Density-matrix bounds for triplet PH₂⁺ as its P–H bonds stretch, (6e, 6o)

The model geometry, chosen for the triplet, is C2v, with these bond lengths in Å: each P–H 1.42. Angle: H1–P–H2 123°. From there P–H1 and P–H2 are set to r = 1.2, 1.42, 1.7, 2.1, 2.4, 2.8 and 3.6 Å, the pieces moving rigidly. At each point H is the Coulomb Hamiltonian of 6 electrons in the 6 natural orbitals of a ³B₁ CASSCF/cc-pVTZ solution, with 5 inner orbitals (3 a₁, 1 b₁, 1 b₂) kept full. This finite model is defined by its integrals in double precision, and its lower bounds say nothing about the continuum.

Orbitals at 1.42 Å (C2v labels; main atomic weights):
1 (a₁): σ(P–H); P 3s 59%, H 1s 31%
2 (b₂): σ(P–H); P 3p 49%, H 1s 48%
3 (a₁): on P; P 3p 69%, P 3s 19%
4 (b₁): P 3pπ
5 (a₁): σ*(P–H); H 1s 53%, P 3p 25%
6 (b₂): σ*(P–H); H 1s 49%, P 3p 47%

E(r) is H's lowest triplet eigenvalue, in millihartree (mEh) from −341.539 hartree. The correlation energy will mean its depth below Φ, the high-spin determinant of these orbitals with most weight in that state. How do the lower bounds hold up along this path, and what do they prove about its shape?

Energy bounds are rounded outwards (lower ones down, upper ones up). The gaps and percentages that follow come from the printed numbers.

⟨H⟩ is linear in the one- and two-electron density matrices (the moments), so its minimum under conditions that every state obeys is a lower bound, here certified in interval arithmetic. The minimizing moments are called the optimum. With annihilators a, occupations n = a†a and their total N, ⟨B†B⟩ ≥ 0 for any linear combination B of monomials aa (D), a†a† (Q) or a†a (G). For aaa (T1) or a†aa (T2), the three-electron terms cancel in ⟨B†B + BB†⟩ ≥ 0. With S_z = S = 1, the sum rules are ⟨X(N↑ − 4)⟩ = ⟨X(N↓ − 2)⟩ = ⟨XS₊⟩ = 0 for X = 1 or a†a.

Full CI gives the trial state Ψ (³B₁), which is numerically exact, so the gaps below are the lower bounds' own slack.
r | natural occupations | weight of Φ | correlation energy | E ≤
1.2 Å | 1.99 1.98 1.00 1.00 0.02 0.01 | 0.98 | 28.4 | 17.591
1.42 Å | 1.98 1.97 1.00 1.00 0.03 0.02 | 0.97 | 35.2 | −35.506
1.7 Å | 1.97 1.93 1.00 1.00 0.06 0.04 | 0.94 | 49.5 | 1.752
2.1 Å | 1.96 1.80 1.01 1.00 0.14 0.10 | 0.85 | 82.7 | 85.754
2.4 Å | 1.96 1.62 1.01 1.00 0.23 0.19 | 0.72 | 122 | 130.532
2.8 Å | 1.97 1.31 1.01 1.00 0.38 0.33 | 0.47 | 212 | 161.291
3.6 Å | 1.96 1.02 1.02 1.00 0.96 0.04 | 0.31 | 377 | 175.255
At 2.8 Å and 3.6 Å, Φ is a poor reference. It may lie well above the Hartree–Fock determinant, which would make the relative gaps there look smaller.

Lower bounds, with each gap as a share of the correlation energy:
r | DQ | DQG | DQG+T1 | DQG+T1+T2
1.2 Å | −3.9 (76%) | 14.80 (9.8%) | 17.450 (0.50%) | 17.587 (0.014%)
1.42 Å | −59.9 (69%) | −38.58 (8.7%) | −35.712 (0.59%) | −35.511 (0.014%)
1.7 Å | −36.3 (77%) | −2.13 (7.8%) | 1.295 (0.92%) | 1.732 (0.040%)
2.1 Å | 19.5 (80%) | 79.98 (7.0%) | 84.425 (1.6%) | 85.647 (0.13%)
2.4 Å | 20.4 (90%) | 123.37 (5.9%) | 128.21 (1.9%) | 130.305 (0.19%)
2.8 Å | 8.9 (72%) | 153.31 (3.8%) | 158.03 (1.5%) | 161.012 (0.13%)
3.6 Å | 6.2 (45%) | 171.29 (1.1%) | 174.933 (0.085%) | 175.224 (0.0082%)
mean seconds | 0.06 | 0.1 | 0.2 | 0.9

Next is the DQG optimum, uncertified. An eigenvalue is the least value of a condition's mean square over B with coefficients of norm 1 (– if above −10⁻⁵). At 2.8 Å and 3.6 Å another triplet is so close that the optimum may resemble a mixture of states.
r | DQG gap | largest difference from Ψ's occupations | T1 eigenvalue | T2 eigenvalue | gap closed by T1
1.2 Å | 2.791 | 0.0028 | −0.0040 | −0.0075 | 95%
1.42 Å | 3.074 | 0.0033 | −0.0055 | −0.0092 | 93%
1.7 Å | 3.882 | 0.0047 | −0.0093 | −0.014 | 88%
2.1 Å | 5.774 | 0.017 | −0.018 | −0.024 | 77%
2.4 Å | 7.162 | 0.033 | −0.018 | −0.026 | 68%
2.8 Å | 7.981 | 0.049 | −0.027 | −0.025 | 59%
3.6 Å | 3.965 | 0.032 | −0.018 | −0.022 | 92%

At 1.42 Å, Ψ has the leading weights |221100⟩ 0.971, |111111⟩ 0.0051, |201120⟩ 0.0050 (digits are occupations of that point's natural orbitals, in order). The DQG optimum violates T1, for example on orbitals 2 [σ(P–H)], 3 [on P] and 5, 6 [σ*(P–H)]. Take B₁ = a₆↓a₅↓a₂↑ and B₂ = a₆↓a₃↓a₂↑ (braces are anticommutators).
rounded mean of | Ψ | DQG
{B₁†, B₁} = n₂↑n₅↓n₆↓ + (1−n₂↑)(1−n₅↓)(1−n₆↓) = 1 − n₂↑ − n₅↓ − n₆↓ + n₂↑n₅↓ + n₂↑n₆↓ + n₅↓n₆↓ | 0.0044 | 0.0044
{B₂†, B₂} = n₂↑n₃↓n₆↓ + (1−n₂↑)(1−n₃↓)(1−n₆↓) | 0.0070 | 0.0035
{B₁†, B₂} = [n₂↑n₆↓ − (1−n₂↑)(1−n₆↓)]a†₅↓a₃↓ = −(1 − n₂↑ − n₆↓)a†₅↓a₃↓ | −0.0050 | −0.0058
In the last column the cross term's size exceeds the Cauchy–Schwarz limit √(0.0044×0.0035) = 0.0039. For B = B₁ + B₂, ⟨B†B + BB†⟩ = 0.0044 + 0.0035 − 2×0.0058 = −0.0037, against 0.0014 in Ψ. Alone, this 2×2 block gives E ≥ −38.48, closing 3.3% of the gap.

That optimum also violates T2, for example on orbitals 2 [σ(P–H)] and 5, 6 [σ*(P–H)]. Take B₁ = a†₂↓a₆↑a₅↑ and B₂ = a†₅↓a₆↑a₂↑.
rounded mean of | Ψ | DQG
{B₁†, B₁} = (1−n₂↓)n₅↑n₆↑ + n₂↓(1−n₅↑)(1−n₆↑) = n₂↓ − n₂↓n₅↑ − n₂↓n₆↑ + n₅↑n₆↑ | 0.9711 | 0.9777
{B₂†, B₂} = n₂↑(1−n₅↓)n₆↑ + (1−n₂↑)n₅↓(1−n₆↑) | 0.0071 | 0.0041
{B₁†, B₂} = −[n₆↑ + (1−n₆↑)]a†₅↑a†₅↓a₂↓a₂↑ = −a†₅↑a†₅↓a₂↓a₂↑ | 0.0698 | 0.0685
In the last column the cross term's size exceeds the Cauchy–Schwarz limit √(0.9777×0.0041) = 0.0633. For B = B₁ − 12B₂, ⟨B†B + BB†⟩ = 0.9777 + 144×0.0041 − 24×0.0685 = −0.0759, against 0.3183 in Ψ. Alone, this 2×2 block gains next to nothing.

At 2.8 Å, where the DQG gap is largest in mEh, Ψ has the leading weights |221100⟩ 0.471, |202110⟩ 0.154, |211101⟩ 0.147. The DQG optimum violates T2, for example on orbitals 1 [P 3s] and 4 [P 3pπ]. For B = a†₁↓a₄↓a₁↑, {B†, B} = n₁↑(1−n₁↓)n₄↓ + (1−n₁↑)n₁↓(1−n₄↓) = n₁↓ − n₁↑n₁↓ + n₁↑n₄↓ − n₁↓n₄↓ has the mean 0.001 in Ψ, but −0.009 in that optimum. Alone, this inequality gives E ≥ 153.57, closing 3.3% of the gap.

That optimum also violates T1, for example on orbitals 4 [P 3pπ] and 5 [σ*(P–H)]. For B = a₅↑a₄↓a₄↑, {B†, B} = n₄↑n₄↓n₅↑ + (1−n₄↑)(1−n₄↓)(1−n₅↑) = 1 − n₄↑ − n₄↓ − n₅↑ + n₄↑n₄↓ + n₄↑n₅↑ + n₄↓n₅↑ has the rounded mean 0.000 in Ψ, but −0.013 in that optimum. Alone, this inequality gives E ≥ 153.34, closing 0.4% of the gap.

At 3.6 Å, Ψ has the leading weights |212100⟩ 0.306, |210120⟩ 0.265, |220110⟩ 0.217. The DQG optimum violates T2, for example on orbitals 1 [P 3s], 3 [nonbonding] and 6 [P 3p]. Take B₁ = a†₃↑a₆↑a₁↓ and B₂ = a†₃↓a₆↓a₁↓.
rounded mean of | Ψ | DQG
{B₁†, B₁} = n₁↓(1−n₃↑)n₆↑ + (1−n₁↓)n₃↑(1−n₆↑) = n₃↑ − n₁↓n₃↑ + n₁↓n₆↑ − n₃↑n₆↑ | 0.000 | 0.005
{B₂†, B₂} = n₁↓(1−n₃↓)n₆↓ + (1−n₁↓)n₃↓(1−n₆↓) | 0.000 | 0.004
{B₁†, B₂} = −[n₁↓ + (1−n₁↓)]a†₃↓a†₆↑a₆↓a₃↑ = −a†₃↓a†₆↑a₆↓a₃↑ | 0.000 | 0.014
In the last column the cross term's size exceeds the Cauchy–Schwarz limit √(0.005×0.004) = 0.004. For B = B₁ − B₂, ⟨B†B + BB†⟩ = 0.005 + 0.004 − 2×0.014 = −0.019, against 0.000 in Ψ. Alone, this 2×2 block, the better of two tried, gives E ≥ 171.62, closing 8.3% of the gap.

One point's lower bound and another's upper bound enclose E(3.6 Å) − E(1.42 Å), which the trial energies put at 210.761.
conditions | at least | at most | width over that
DQG | 171.29 − (−35.506) = 206.796 | 175.255 − (−38.58) = 213.835 | 3.3%
DQG+T1 | 174.933 − (−35.506) = 210.439 | 175.255 − (−35.712) = 210.967 | 0.25%
DQG+T1+T2 | 175.224 − (−35.506) = 210.73 | 175.255 − (−35.511) = 210.766 | 0.017%
DQG proves that 1.42 Å is the lowest of these points in this orbital space, whereas DQ cannot rule out 1.7 Å.